Electrons at fillings 1/4, 3/8 and 5/7 of a Landau level that is 75% n = 1 and 25% n = 0, with softened Coulomb repulsion

Spin-polarized electrons on the infinite plane are confined to a Landau level that is 75% n = 1 and 25% n = 0, with ν particles per flux quantum. Lengths are in magnetic lengths ℓ, and energies in e²/ℓ. The Coulomb law is softened over a length 1.5. The pair potential is v(r) = 1/√(r² + 2.25), with transform v̂(k) = 2π exp(−1.5k)/k. The level's form factor is F = 1 − (3/8)x, with x = k². We bound ε, the least interaction energy per particle less the uniform mean field, in this projected model.

Bounds are rounded outwards: lower ones and their terms down, and upper ones (the trial states' energies) up. Gaps and percentages come from the printed numbers.

The guiding centres Rⱼ have a structure factor s = ⟨|Σⱼ exp(ik·Rⱼ)|²⟩/N ≥ 0, averaged over angles and without the mean density's peak. Write x = k² and [f] = ∫s f exp(−x/2) dx. A particle has on average aₘ = 2ν − 2(−1)ᵐ + [Lₘ] ≥ 0 partners of relative angular momentum m, with Laguerre's Lₘ(x). The statistics make aₘ = 0 for even m. Pairs of holes can't be negative in number either, so aₘ ≥ 8 − 4/ν for odd m. With U = (1 − (3/8)x)² v̂/(4π), ε = ε₀ + [U]/2, where ε₀ = −½∫U exp(−x/2) dx = −0.20915, rounded down. Since s ≥ 0, any W ≤ U has [W] ≤ [U]. A certificate is a W whose moment the constraints bound from below. Interval arithmetic proves each inequality for all x > 0.

Those are the pair constraints. For three-fermion operators O, ⟨O†O + OO†⟩ ≥ 0 gives matrix conditions on the same unknowns. T2 is for a pair with odd m and a hole with angular momentum j about it, up to some m + j. Its diagonal is aₘ/4 + [ψ] ≥ 1, where ψ = 2(i!/(i + l)!) xˡ Lᵢ⁽ˡ⁾(x)² exp(−x/2), i = min(m, j) and l = |m − j|. T1 is for three particles, up to some total angular momentum, and starts with 3a₁ + a₃ ≥ 16 − 16/(3ν).

ν = 1/4.
W = 0.03373L₀ + 0.01949L₁ + 0.01093L₂ + 0.00499L₃ + 0.00172L₄ + 0.0004L₅ = 0.07126 − 0.0652x + 0.04022x²/2 − 0.01587x³/6 + 0.00372x⁴/24 − 0.0004x⁵/120 ≤ U

x | 0.5 | 1 | 1.9 | 4 | 6.6 | 10 | 15.5
U | 0.1616 | 0.0436 | 0.0038 | 0.0031 | 0.0090 | 0.0104 | 0.0080
W | 0.0434 | 0.0237 | 0.0038 | −0.0008 | 0.0089 | 0.0019 | 0.0068

So [W] = 0.043 − 0.14252ν + 0.01949a₁ + 0.00499a₃ + 0.0004a₅, and ε ≥ −0.20915 + 0.00368 = −0.20547.

ν = 3/8.
W = 0.00052L₀ + 0.00037L₂ − 0.00021L₄ = 0.00068 + 0.0001x − 0.00089x²/2 + 0.00084x³/6 − 0.00021x⁴/24 ≤ U

x | 0.5 | 1 | 2 | 2.7 | 4 | 9.3 | 15
U | 0.1616 | 0.0436 | 0.0026 | 4×10⁻⁶ | 0.0031 | 0.0105 | 0.0083
W | 0.0006 | 0.0005 | 0.0001 | −3×10⁻⁶ | 0.0007 | 0.0103 | −0.0684

So [W] = 0.00136 − 0.00136ν, and ε ≥ −0.20915 + 0.00042 = −0.20873.

ν = 5/7.
W = 0.02083L₀ + 0.01135L₁ + 0.0062L₂ + 0.00245L₃ + 0.00055L₄ − 0.00014L₆ = 0.04124 − 0.03246x + 0.01475x²/2 − 0.00185x³/6 − 0.00155x⁴/24 + 0.00084x⁵/120 − 0.00014x⁶/720 ≤ U

x | 0.5 | 1 | 2.1 | 4 | 7.2 | 10 | 14.7
U | 0.1616 | 0.0436 | 0.0018 | 0.0031 | 0.0096 | 0.0104 | 0.0084
W | 0.0268 | 0.0158 | 0.0018 | −0.0005 | 0.0096 | 0.0055 | 0.0055

So [W] ≥ 0.00148 + 0.01135(a₁ − 12/5) + 0.00245(a₃ − 12/5), and ε ≥ −0.20915 + 0.00074 = −0.20841.

Upper bounds come from Hartree–Fock states. Uniform occupation gives νε₀, and each density wave adds its direct energy less its exchange.

State | ν = 1/4 | ν = 3/8 | ν = 5/7
uniform occupation | −0.0522 | −0.0784 | −0.1493
stripes | −0.1728 (period 5.4) | −0.1835 (period 5) | −0.1961 (period 5.3)
triangular Wigner crystal | −0.1912 | −0.1927 | −0.2023 (of holes)
triangular crystal of 2-particle bubbles | −0.1744 | −0.1898 | −0.1979 (of holes)
triangular crystal of 3-particle bubbles | −0.1458 | −0.1789 | −0.1889 (of holes)

Optimized lower bounds follow, first from the pair constraints up to a given m, and last with one group of them left out.

Constraints | ν = 1/4 | ν = 3/8 | ν = 5/7 | Time
s ≥ 0 alone | −0.2092 | −0.2092 | −0.2092 | –
m ≤ 1 | −0.2092 | −0.2092 | −0.2092 | 0.06 s
m ≤ 3 | −0.2066 | −0.2089 | −0.2086 | 0.06 s
m ≤ 5 | −0.2055 | −0.2088 | −0.2085 | 0.06 s
m ≤ 7 | −0.2055 | −0.2088 | −0.2084 | 0.08 s
m ≤ 11 | −0.2053 | −0.2086 | −0.2084 | 0.1 s
m ≤ 15 | −0.2052 | −0.2086 | −0.2084 | 0.2 s
m ≤ 19 | −0.2052 | −0.2086 | −0.2084 | 0.2 s
pairs and T1 to 15 | −0.2052 | −0.2082 | −0.2084 | 0.3 s
pairs and T2 to 4 | −0.2052 | −0.2086 | −0.2084 | 0.2 s
pairs and T2 to 10 | −0.2044 | −0.2066 | −0.2077 | 0.6 s
pairs and T1 to 15 and T2 to 16 | −0.2026 | −0.2056 | −0.2071 | 1.6 s
m ≤ 19 without the statistics' zeros | −0.2053 | −0.2088 | −0.2085 | –
m ≤ 19 without aₘ ≥ 0 | −0.2085 | −0.2086 | −0.2084 | –
m ≤ 19 without hole pairs | – | – | −0.2089 | –

With gaps relative to the best trial state's gain over uniform occupation:
At ν = 1/4, −0.2026 ≤ ε ≤ −0.1912 (8.2%); T1 and T2 close 19% of the gap that pairs leave.
At ν = 3/8, −0.2056 ≤ ε ≤ −0.1927 (11%); T1 and T2 close 19% of the gap that pairs leave.
At ν = 5/7, −0.2071 ≤ ε ≤ −0.2023 (9.1%); T1 and T2 close 21% of the gap that pairs leave.

The first amplitudes at the relaxations' optima are uncertified, and 0 means under 0.0005.

m | 1 | 3 | 5 | 7
pseudopotential Vₘ | 0.329 | 0.256 | 0.210 | 0.182
ν = 1/4: aₘ with pair constraints | 0 | 0 | 0.60 | 5.26
with T1 and T2 | 0 | 0.15 | 1.99 | 0.53
in the best trial state | 0.06 | 0.54 | 1.42 | 1.78
ν = 3/8: aₘ with pair constraints | 0.01 | 1.33 | 4.65 | 0.61
with T1 and T2 | 0.09 | 2.18 | 2.09 | 0.90
in the best trial state | 0.46 | 1.80 | 2.13 | 1.34
ν = 5/7: aₘ with pair constraints | 2.40 | 2.40 | 3.49 | 3.83
with T1 and T2 | 2.40 | 2.71 | 3.17 | 2.68
in the best trial state | 2.45 | 2.76 | 3.12 | 3.10